Bounds on the spin states of a square of two-orbital ions with three electrons

The cluster has eight orbitals and three electrons, with model parameters in eV:
- ions A, B, C and D: orbitals a and b at ε = 0; U = 5, J = 0.8
Each atom has Σ εᵢnᵢ + U Σ nᵢ↑nᵢ↓, plus Kanamori's (U − 5J/2)nᵢnⱼ − 2J Sᵢ·Sⱼ + J(c†ᵢ↑c†ᵢ↓cⱼ↓cⱼ↑ + h.c.) for each pair of its orbitals. The hopping −t Σσ (c†ᵢσ cⱼσ + h.c.) has t = 0.6 for A(a)–B(a), B(a)–C(a), C(a)–D(a) and A(a)–D(a); t = 0.15 for A(b)–B(b), B(b)–C(b), C(b)–D(b) and A(b)–D(b).

E(S) is this finite model's lowest energy with total spin S. Which spin is lowest, and how much of the Hilbert space does a proof need?

Bounds are rounded outwards (lower ones down, upper ones up, after a tiny safety margin that can shift even round values). Differences and percentages come from the printed numbers.

Write n(s) for an atom with n electrons and spin s. The atomic multiplets used below are
- A, B, C and D: 0(0) at 0; 1(1/2) at 0; 2(1) at 2.6; 2(0) at 4.2 and 5.8; 3(1/2) at 11

Sort the states of spin S into classes by the multiplet on each atom, merging classes that differ by a symmetry of the bond pattern. If a state's parts have lengths xₖ, then ⟨H⟩ ≥ Σ fₖxₖ² − 2Σ τₖₗxₖxₗ, where fₖ is class k's atomic energy and τₖₗ, for l < k, is the norm of the hopping between two classes. So this comparison matrix's lowest eigenvalue bounds E(S) from below. H also conserves the parity of the electron count in each of {A(a), B(a), C(a), D(a)} and {A(b), B(b), C(b), D(b)}, so each parity sector can have its own matrix, and E(S) is at least the least of their bounds. Numerically a lowest state lies in (even, odd) for S = 1/2 and (odd, even) for S = 3/2. There the matrix has eight classes for S = 1/2 and three classes for S = 3/2. Hopping within a class lowers f by the amount shown.

class | A B C D | f | τ to earlier rows, S = 1/2 | τ to earlier rows, S = 3/2 | x² at the bound, S = 1/2 | true weight
1 | 1(1/2) 1(1/2) 1(1/2) 0(0) | 0 | 0.927 within | 1.20 within | 0.808 | 0.862
2 | 2(1) 0(0) 1(1/2) 0(0) | 2.6 | 0.887 to 1 | 1.22 to 1 | 0.050 | 0.045
3 | 2(1) 1(1/2) 0(0) 0(0) | 2.6 | 0.750 to 1, 0.849 to 2, 0.0750 within | 0.636 to 1, 0.212 to 2, 0.600 within | 0.056 | 0.042
4 | 2(0) 0(0) 1(1/2) 0(0) | 4.2 | 1.07 to 1 | no such state | 0.033 | 0.019
5 | 2(0) 1(1/2) 0(0) 0(0) | 4.2 | 0.757 to 1, 0.536 to 3, 0.849 to 4, 0.375 within | no such state | 0.031 | 0.017
6 | 2(0) 0(0) 1(1/2) 0(0) | 5.8 | 0.887 to 1 | no such state | 0.011 | 0.008
7 | 2(0) 1(1/2) 0(0) 0(0) | 5.8 | 0.627 to 1, 0.520 to 3, 0.309 to 5, 0.212 to 6, 0.0750 within | no such state | 0.010 | 0.006
8 | 3(1/2) 0(0) 0(0) 0(0) | 11 | 1.04 to 3, 0.618 to 5, 0.150 to 7 | no such state | 0.0008 | 0.0005

With their entries unrounded, the matrices' lowest eigenvalues are at least −1.886 and −1.680. Next, keep all states below a cut in f. Alone they give an upper bound. Keeping their coupling to the rest, whose own block is replaced by floors from its comparison matrix, gives a lower bound. For S = 1/2 the cuts keep 64, 88 and 160 of 168 states. The last row is a verified diagonalization, and the others took 0.1 s in all.

method | E(1/2) | E(3/2)
classes by charge alone | ≥ −1.967 | ≥ −1.857
classes by multiplet | ≥ −2.146 | ≥ −1.857
classes by multiplet and parity | ≥ −2.015 | ≥ −1.680
cut at 1 eV | [−1.705, −1.039] | [−1.201, −1.199]
cut at 3 eV | [−1.534, −1.229] | [−1.201, −1.199]
cut at 6 eV | [−1.510, −1.502] | [−1.201, −1.199]
all states | [−1.5091, −1.5090] | [−1.2001, −1.1999]

For S = 1/2 the multiplet bound in the sector shown misses the last row's upper end by 0.377 eV, or 25% of |E(1/2)|, which measures the gain from hopping. Making the true state's couplings between classes all negative changes nothing, so the slack comes from its parts not attaining the norms and floors. Finer classes needn't help: for S = 1/2, splitting the charge classes by multiplet lowers the bound. The ground state is a doublet, and the quartet is 308.9 to 309.2 meV higher. Given its upper bound, the rows down to the cut at 1 eV already exclude the other spin shown.

With every hopping scaled, the bound by multiplet and parity and a numerical eigenvector give these brackets.

factor | E(1/2) | E(3/2) | width/|E(1/2)|
0.25 | [−0.337, −0.282] | [−0.342, −0.299] | 20%
0.5 | [−0.808, −0.621] | [−0.749, −0.599] | 30%
1.5 | [−3.418, −2.563] | [−2.691, −1.799] | 33%
2 | [−4.920, −3.713] | [−3.741, −2.399] | 33%